Ground state of 28 particles with the Coulomb repulsion 1/r on an oblate spheroid

28 identical classical particles lie on the spheroid ρ² + (z/0.5)² = 1 (ρ is the distance from the z axis). Each of the 378 pairs adds v = 1/r, with r the straight-line distance. Enclose the lowest energy E₀ over all configurations.

Bounds are rounded outwards (lower ones down, upper ones up). Gaps come from the printed bounds, and shares of the gap are rounded so that they add up.

The tangent in r² at r = 1.44 gives v ≥ 1.0416 − 0.16745r² (rounded outwards). All points lie in a ball of squared radius 1, so Σ_pairs r² ≤ 784, and E₀ ≥ 262. A regular 28-gon at ρ = 1 has the distances 0.224, 0.445, 0.661, 0.868, 1.064, 1.247, 1.414, 1.564, 1.693, 1.802, 1.888, 1.95, 1.987, 2. Unrounded, they give v = 4.466, 2.247, 1.514, 1.152, 0.9398, 0.8019, 0.7071, 0.6395, 0.5905, 0.5550, 0.5297, 0.5129, 0.5032, 0.5000, so E₀ ≤ 431.5.

The best of 600 numerical descents (point group D2), with its particles grouped by place on the meridian, and with distances and energies from the unrounded positions:
particles | ρ | z | azimuths φ (°) | nearest r | Σv within
1 | 0 | 0.5 | – | 0.717 | 0
6 | 0.7 to 0.71 | 0.35 to 0.36 | 28 88 149 208 268 329 | 0.49 to 0.51 | 15.505
14 | 1 | −0.05 to 0.05 | 0 26 52 78 103 129 154 180 206 232 258 283 309 334 | 0.44 to 0.45 | 86.026
6 | 0.7 to 0.71 | −0.36 to −0.35 | 57 118 178 237 298 358 | 0.49 to 0.51 | 15.505
1 | 0 | −0.5 | – | 0.717 | 0
Pairs between rows add 8.308 (1 with 2), 12.547 (1 with 3), 5.413 (1 with 4), 1.000 (1 with 5), 84.342 (2 with 3), 32.672 (2 with 4), 5.413 (2 with 5), 84.342 (3 with 4), 12.547 (3 with 5), 8.308 (4 with 5). The total, verified and rounded up, gives E₀ ≤ 371.93.

Let K(x, x′) = Σ_m K_m(s, s′) cos m(φ − φ′), s being the place on the meridian. If each K_m is a positive semidefinite form in a few functions of s, then Σ_ij K, with i = j included, is a sum of squares. Subtracting it and sharing the one-body terms among the pairs gives E₀ ≥ 378 min [v − 2K(x, x′) + W(x) + W(x′)] with W = −K(x, x)/27. With functions adapted to the trial configuration above, a semidefinite program picks K at sampled positions, and the minimum is then bounded rigorously on small cells that cover all positions. Its dual, the relaxed optimum, is a pair distribution that no configuration need have. The table gives its (uncertified) particle count and mean z in zones cut midway between the rows above. Gaps are relative to 28a|v′(a)| = 59.2, with a = 0.473 the median nearest distance.
functions for m = 0, 1, … | relaxed optimum | lower bound | gap | seconds
4 3 1 1 1 | 1.5 at 0.5, 0.34 at 0.35, 24.36 at ≈0, 0.32 at −0.32, 1.48 at −0.5 | 345.5 | 45% | 7.1
6 4 3 2 2 1 1 | 0.21 at 0.49, 3.98 at 0.42, 19.58 at ≈0, 4 at −0.42, 0.23 at −0.49 | 361.0 | 18% | 5.9
8 6 5 4 4 3 2 2 1 1 | 0.26 at 0.49, 5.37 at 0.39, 16.73 at ≈0, 5.36 at −0.39, 0.28 at −0.49 | 369.61 | 3.9% | 6.1
11 9 8 7 6 6 5 4 4 3 2 1 1 1 | 0.84 at 0.5, 5.8 at 0.36, 14.7 at ≈0, 5.82 at −0.36, 0.84 at −0.5 | 371.69 | 0.41% | 25
13 12 10 9 9 8 7 6 5 5 4 3 3 2 1 1 1 | 0.97 at 0.5, 5.85 at 0.36, 14.36 at ≈0, 5.85 at −0.36, 0.97 at −0.5 | 371.78 | 0.25% | 34

A harmonic costs nothing on a thin ring where its own sum vanishes. On the trial's largest row, the unrounded angles give Σ_ij cos m(φ − φ′) = 0, 0.01, 0, 8×10⁻⁵, 0, 2×10⁻⁷, 0, 3×10⁻⁹, 0, 0.0009, 0, 0.19, 0, 195.47 for m = 1 to 14. Of the best kernel's gap of 0.15 (with shares from unrounded values), 24% is the trial's Σ_ij K, led by m = 6 (10%), m = 8 (8%) and m = 2 (4%). Passing from sampled positions to whole cells loses 55%, and the rest is pairs above the minimum.

The number n of particles with |z| < 0.5 cos(π/8) ≈ 0.462 is 26 in the trial and 26.06 in the best kernel's relaxed optimum. Once n is fixed, pairs with two, one or no particles there can have separate minima. For n = 26 a new kernel gives 325 × 0.98345 + 52 × 0.98409 + 1 × 0.98686 ≥ 371.78. One more kernel is made for n = 0 to 25 together and one for n = 27 to 28 together (106 s in all), and each n takes the best bound from any kernel, the earlier ones included:
n | E, at least
0 to 23 | 372.13
24 | 372.01
25 | 371.87
26 | 371.78
27 | 371.86
28 | 371.95
Bounds above 371.93 rule out all but n = 25 to 27 for a ground state. In all, 371.78 ≤ E₀ ≤ 371.93, a gap of 0.25% against the tangent's 186%.